No⁷⁷⁺ with a weaker or stronger exclusion principle

No⁷⁷⁺ (manganese-like nobelium) has 25 electrons and a fixed nucleus, with H = Σᵢ(−½∇ᵢ² − 102/rᵢ) + W (continuum, nonrelativistic, atomic units), where W sums 1/rᵢⱼ over 300 pairs. Suppose that the electrons were fermions with g spin states: g = 2 is the real case, and g = 25 has the same lowest energy as bosons. Bound the lowest energy E(g) for g = 1, 2, 3, 8, 12 and 25.

Bounds on energies and on their ratios are rounded outwards (lower ones down, upper ones up). Gaps and percentages come from the printed numbers.

Without W, shell n holds gn² particles at −5202/n²:

g | shell populations | Σ 1/(2n²) | E(g) ≥
1 | 1, 4, 9, 11 | 59/32 | −19183
2 | 2, 8, 15 | 17/6 | −29478
3 | 3, 12, 10 | 32/9 | −36992
8 | 8, 17 | 49/8 | −63725
12 | 12, 13 | 61/8 | −79331
25 | 25 | 25/2 | −130050

Smearing the 25 electrons to Gaussians of width s lowers their repulsion, and their difference from a screening charge (charges q shaped like exp(−r²/a²)) has a positive Coulomb energy. Dropping that square gives Onsager's inequality W ≥ Σᵢu(rᵢ) − D, with u(r) = maxₛ[Σq erf(r/√(a² + s²))/r − 1/(√(2π)s)] and D = ΣΣqq′/√(π(a² + a′²)). That leaves independent electrons, whose lowest levels we add up. This holds for every g, with g(2l + 1) places in each level of −½∇² − 102/r + u.

For g = 1, (q, a) = (2.2, 0.025), (7.9, 0.077), (14.7, 0.2) gives D ≤ 1866.36 and, per electron, the lower bounds 1s −4956.37, 2s −1104.34, 2p³ −1093.78, 3s −438.12, 3p³ −432.15, 3d⁵ −420.58, 4s −228.20, 4p³ −224.99, 4d⁵ −218.99, 4f² −211.17, so E(1) ≥ −15599.98 − 1866.36 ≥ −17467. Hartree–Fock for 1s 2s 2p³ 3s 3p³ 3d⁵ 4s 4p³ 4d⁵ 4f² gives E(1) ≤ −17344.

For g = 2, (q, a) = (1.6, 0.014), (5.2, 0.038), (8.8, 0.086), (9.4, 0.14) gives D ≤ 3000.11 (the unrounded sum of self-energies near 72.9, 284, 359, 252 and cross terms near 232, 182, 121, 549, 380, 568) and, per electron, the lower bounds 1s² −4826.77, 2s² −1035.08, 2p⁶ −1014.92, 3s² −409.42, 3p⁶ −400.13, 3d⁷ −383.39, so E(2) ≥ −23716.57 − 3000.11 ≥ −26717. Hartree–Fock for [Ar] 3d⁷ gives E(2) ≤ −26455.

For g = 3, (q, a) = (2.1, 0.012), (6.3, 0.034), (5.7, 0.061), (10.8, 0.13) gives D ≤ 3645.38 and, per electron, the lower bounds 1s³ −4740.92, 2s³ −1007.13, 2p⁹ −979.69, 3s³ −402.90, 3p⁷ −392.26, so E(3) ≥ −30015.88 − 3645.38 ≥ −33662. Hartree–Fock for 1s³ 2s³ 2p⁹ 3s³ 3p⁷ gives E(3) ≤ −33291.

For g = 8, (q, a) = (1.9, 0.0074), (4.9, 0.014), (9.2, 0.041), (9, 0.069) gives D ≤ 6630.52 and, per electron, the lower bounds 1s⁸ −4466.41, 2s⁸ −924.41, 2p⁹ −881.42, so E(8) ≥ −51059.34 − 6630.52 ≥ −57690. Hartree–Fock for 1s⁸ 2s⁸ 2p⁹ gives E(8) ≤ −56893.

For g = 12, (q, a) = (2.9, 0.007), (7.5, 0.014), (8.4, 0.046), (6.2, 0.076) gives D ≤ 8139.35 and, per electron, the lower bounds 1s¹² −4338.50, 2s¹² −910.41, 2p −864.79, so E(12) ≥ −63851.71 − 8139.35 ≥ −71992. Hartree–Fock for 1s¹² 2s¹² 2p gives E(12) ≤ −70907.

For g = 25, (q, a) = (3.2, 0.006), (13.1, 0.012), (8.6, 0.023) gives D ≤ 17401.24 (the unrounded sum of self-energies near 681, 5705, 1283 and cross terms near 3526, 1306, 4900) and, per electron, the lower bounds 1s²⁵ −3862.75, so E(25) ≥ −96568.75 − 17401.24 ≥ −113970. Hartree–Fock for 1s²⁵ gives E(25) ≤ −111726. By hand, 25 copies of exp(−ζr) with ζ = 102 − 5 × 24/16 = 94.5 give −25ζ²/2 ≤ −111628.

Each gap, split by evaluating the steps in the determinant, against its exchange and self-interaction energy X (uncertified):

g | gap | gap/upper bound's size | smearing loss | dropped square | the rest | X | gap/X
1 | 123 | 0.71% | 46 | 75 | 2 | 225 | 0.55
2 | 262 | 0.99% | 118 | 143 | 1 | 289 | 0.91
3 | 371 | 1.1% | 170 | 198 | 3 | 317 | 1.2
8 | 797 | 1.4% | 362 | 432 | 3 | 442 | 1.8
12 | 1085 | 1.5% | 479 | 599 | 7 | 482 | 2.3
25 | 2244 | 2.0% | 950 | 1282 | 12 | 730 | 3.1

Thomas–Fermi theory would make E proportional to g^(2/3), which ratios of the bounds can test.

g | (g/2)^(2/3) | E(g)/E(2), certified | that scaling is
1 | 0.630 | 0.649 to 0.661 | too small
3 | 1.310 | 1.246 to 1.273 | too large
8 | 2.520 | 2.129 to 2.181 | too large
12 | 3.302 | 2.654 to 2.722 | too large
25 | 5.386 | 4.181 to 4.309 | too large

So the exclusion principle costs No⁷⁷⁺ between 85009 and 87515 hartree.